Gap of an XYZ ferromagnet at its factorizing field on the ruby lattice 3.4.6.4

Spins ½ sit on the ruby lattice 3.4.6.4 (each site has 2 hexagon bonds and 2 triangle bonds). H sums a term h over the bonds: P + 3Q, where P projects on 2|↑↑⟩ − 3|↓↓⟩ and Q on the singlet. Bound the least nonzero level Δ in the limit of large tori.

All bounds are rounded outwards (lower ones down, upper ones up). The percentage width comes from the printed bounds.

In Pauli matrices, h = 1 − (51/52)XX′ − (27/52)YY′ − (1/2)ZZ′ − (5/52)(Z + Z′). The two uniform products of |↑⟩ ± (√6/3)|↓⟩ have zero energy, and overlap by 1/5 per site.

Upper bounds. Call one ground state's spin 0 and the orthogonal spin 1. Then h gives 01 the energy 51/26 and 11 the energy 1/13, with amplitude −27/26 for 01 ↔ 10 and −√6/13 for 01 ↔ 11. Waves of a few flips become orthogonal to both ground states on large tori. One flip spread evenly over all sites costs 4 × 12/13 = 48/13. The normalized uniform waves of one flip, two on hexagon bonds and two on triangle bonds have the matrix [[48/13,−2√6/13,−2√6/13], [−2√6/13,154/13,0], [−2√6/13,0,127/13]], whose lowest level gives Δ ≤ 3.66. Bloch waves of all configurations within 1, 2, 3 moves of one flip (18, 74, 329 per cell, 0.1 s) give 3.66, 3.65, 3.64, and 98.8% of the best one's weight is on single flips. Allowing up to 4 moves gains nothing in the first 3 digits.

Lower bounds come from H² ≥ γH. In H², products of disjoint bonds are ≥ 0, and adjacent ones obey {h,h′} ≥ −c(h + h′), with c set by the worse parity sector of three spins:
on ↓↑↑, ↑↓↑, ↑↑↓, ↓↓↓: h + h′ = [[47,−39,0,−12], [−39,78,−39,0], [0,−39,47,−12], [−12,0,−12,36]]/26, {h,h′} = [[624,−1833,1665,−684], [−1833,3042,−1833,936], [1665,−1833,624,−684], [−684,936,−684,648]]/676, c = 0.8519 ≤ 0.852
Also h ≤ h² ≤ 3h. So each bond is left with γ = 1 − 6 × 0.852 ≈ −4.1, which proves nothing.

Knabe's argument squares the star of bonds at each site, which counts each adjacent pair once and each h² twice. The star of 4 has gap ≥ 1.215 (a root of 676x⁴ − 13260x³ + 82865x² − 174930x + 112536). Then each bond is left with γ = 1.215 + 1.215 − 3 ≈ −0.57, which proves nothing.
The triangles of bonds have gap 21/13. Square each instead, correct the count of h², and pay c for the adjacent pairs left over. Then the weakest bonds, the hexagon ones, are left with γ = 1 − 6 × 0.852 ≈ −4.1, which proves nothing.

A semidefinite program instead splits H² − γH, sharing out its nearby products and each P and Q among clusters so that every cluster's operator is ≥ 0:
clusters added | shapes so far | unknown weights | Δ ≥ | seconds
three connected sites | 4 | 12 | fails (≈ −1.1) | 0.02
a site with its neighbours and all their mutual bonds | 5 | 24 | 1.21 | 0.06
loops of 3, 4 and 6 sites | 7 | 36 | 2.37 | 0.1
all connected sets of 4 | 16 | 113 | 2.54 | 0.2
all connected sets of 5 | 42 | 484 | 3.06 | 0.8
Without the products of disjoint bonds, the last row would give 1.20.

So 3.06 ≤ Δ ≤ 3.64, a width of 16% of the upper bound.